Thermal correlation of the spin-½ Heisenberg antiferromagnet on the sawtooth chain at T = 10

The infinite sawtooth chain has sites A and B in each cell (x). The bonds are A–A(1), A–B, A–B(−1) and their translates, where a bare letter means cell 0. Each site has Pauli matrices σ = (X, Y, Z), and H is the sum of σᵢ·σⱼ over bonds. Bound ⟨Z₁Z₂⟩, where spin 1 is on A and spin 2 is on A(1), in any equilibrium state at temperature T = 10 that has all of H's symmetries.

Bounds are rounded outwards (lower ones down, upper ones up), unless marked "about". Gaps come from the printed numbers.

In equilibrium no local operator a can lower the free energy, which gives the energy–entropy balance ⟨a†[H,a]⟩/T ≥ ⟨a†a⟩ ln(⟨a†a⟩/⟨aa†⟩). The right side is convex, and so at least its tangent (1 + t)⟨a†a⟩ − c⟨aa†⟩ whenever c ≥ eᵗ.

Number the nearby sites 3 = A(−1), 4 = B, 5 = B(−1), 6 = A(2), 7 = B(1). Then [H, Z₁] = −2iY₁X₂ − 2iY₁X₃ + 2iX₁Y₂ + 2iX₁Y₃ − 2iY₁X₄ + 2iX₁Y₄ − 2iY₁X₅ + 2iX₁Y₅, and so on. Symmetry, with complex conjugation, reduces the averages needed below to m₁ = ⟨Z₁Z₂⟩, m₂ = ⟨Z₁Z₄⟩, m₃ = ⟨Z₂Z₃⟩ and m₄ = ⟨Z₂Z₅⟩. Each inequality is scaled to whole numbers.

For a lower bound:
a = X₂ − X₁ − iY₁Z₂ + iZ₁Y₂ has ⟨a†a⟩ = 4 − 12m₁, ⟨aa†⟩ = 4 + 4m₁ and ⟨a†[H,a]⟩ = 16 − 72m₁ − 24m₂ + 24m₃ + 24m₄, and with t = 1, c = 11/4 gives 23 + 139m₁ − 12m₂ + 12m₃ + 12m₄ ≥ 0.
The positive operator (1 − X₂X₅)(1 − Y₂Y₅) gives 1 − 3m₄ ≥ 0.
The positive operator (1 − X₂X₃)(1 − Y₂Y₃) gives 1 − 3m₃ ≥ 0.
The positive operator (1 + X₂X₄)(1 + X₁X₄) gives 1 + m₁ + 2m₂ ≥ 0.
Added with weights 1, 4, 4, 6, these make 37 + 145m₁ ≥ 0. So m₁ ≥ −37/145, about −0.255.

For an upper bound:
a = X₁X₂ + Y₁Y₂ + Z₁Z₂ has ⟨a†a⟩ = 3 − 6m₁, ⟨aa†⟩ = 3 − 6m₁ and ⟨a†[H,a]⟩ = −24m₁ − 24m₂ + 24m₃ + 24m₄, and with t = 0, c = 1 gives −m₁ − m₂ + m₃ + m₄ ≥ 0.
a = X₂ − X₁ + iY₁Z₂ − iZ₁Y₂ has ⟨a†a⟩ = 4 + 4m₁, ⟨aa†⟩ = 4 − 12m₁ and ⟨a†[H,a]⟩ = −16 − 40m₁ − 56m₂ − 8m₃ − 8m₄, and with t = 1/4, c = 9/7 gives −51 − 855m₁ − 196m₂ − 28m₃ − 28m₄ ≥ 0.
The positive operator (1 + X₂X₄)(1 + X₁X₄) gives 1 + m₁ + 2m₂ ≥ 0.
Added with weights 26, 1, 105, these make 54 − 776m₁ − 12m₂ − 2m₃ − 2m₄ ≥ 0. As no m exceeds 1 in size, m₁ ≤ 35/388, about 0.090.

Imposing this for every a on k connected sites, at 12 equally spaced t up to ±0.6875, with stationarity and positive density matrices on k + 1 sites, is a semidefinite program. Gaps are relative to the size of a 14-site cluster's uncertified −0.095.
k | shapes of k sites | unknown averages | m₁ ≥ | m₁ ≤ | gap | time
1 | 2 | 2 | −1.000 | 0.334 | 1404% | 0.3 s
2 | 2 | 5 | −0.223 | −0.030 | 203% | 0.1 s
3 | 4 | 28 | −0.137 | −0.063 | 78% | 1 s

At k = 3, the range is [−0.667, 0.334] without the balance inequalities, [−0.259, −0.052] with only the negative t, [−0.137, −0.051] with only the positive t, and [−0.140, −0.062] with four t up to ±0.5625. Leaving out stationarity changes neither end by as much as 0.001. At other temperatures, with the t spaced to suit, it is [−0.028, −0.022] at T = 40, [−0.059, −0.041] at T = 20, [−0.323, −0.056] at T = 5 and [−0.561, 0.030] at T = 5/2.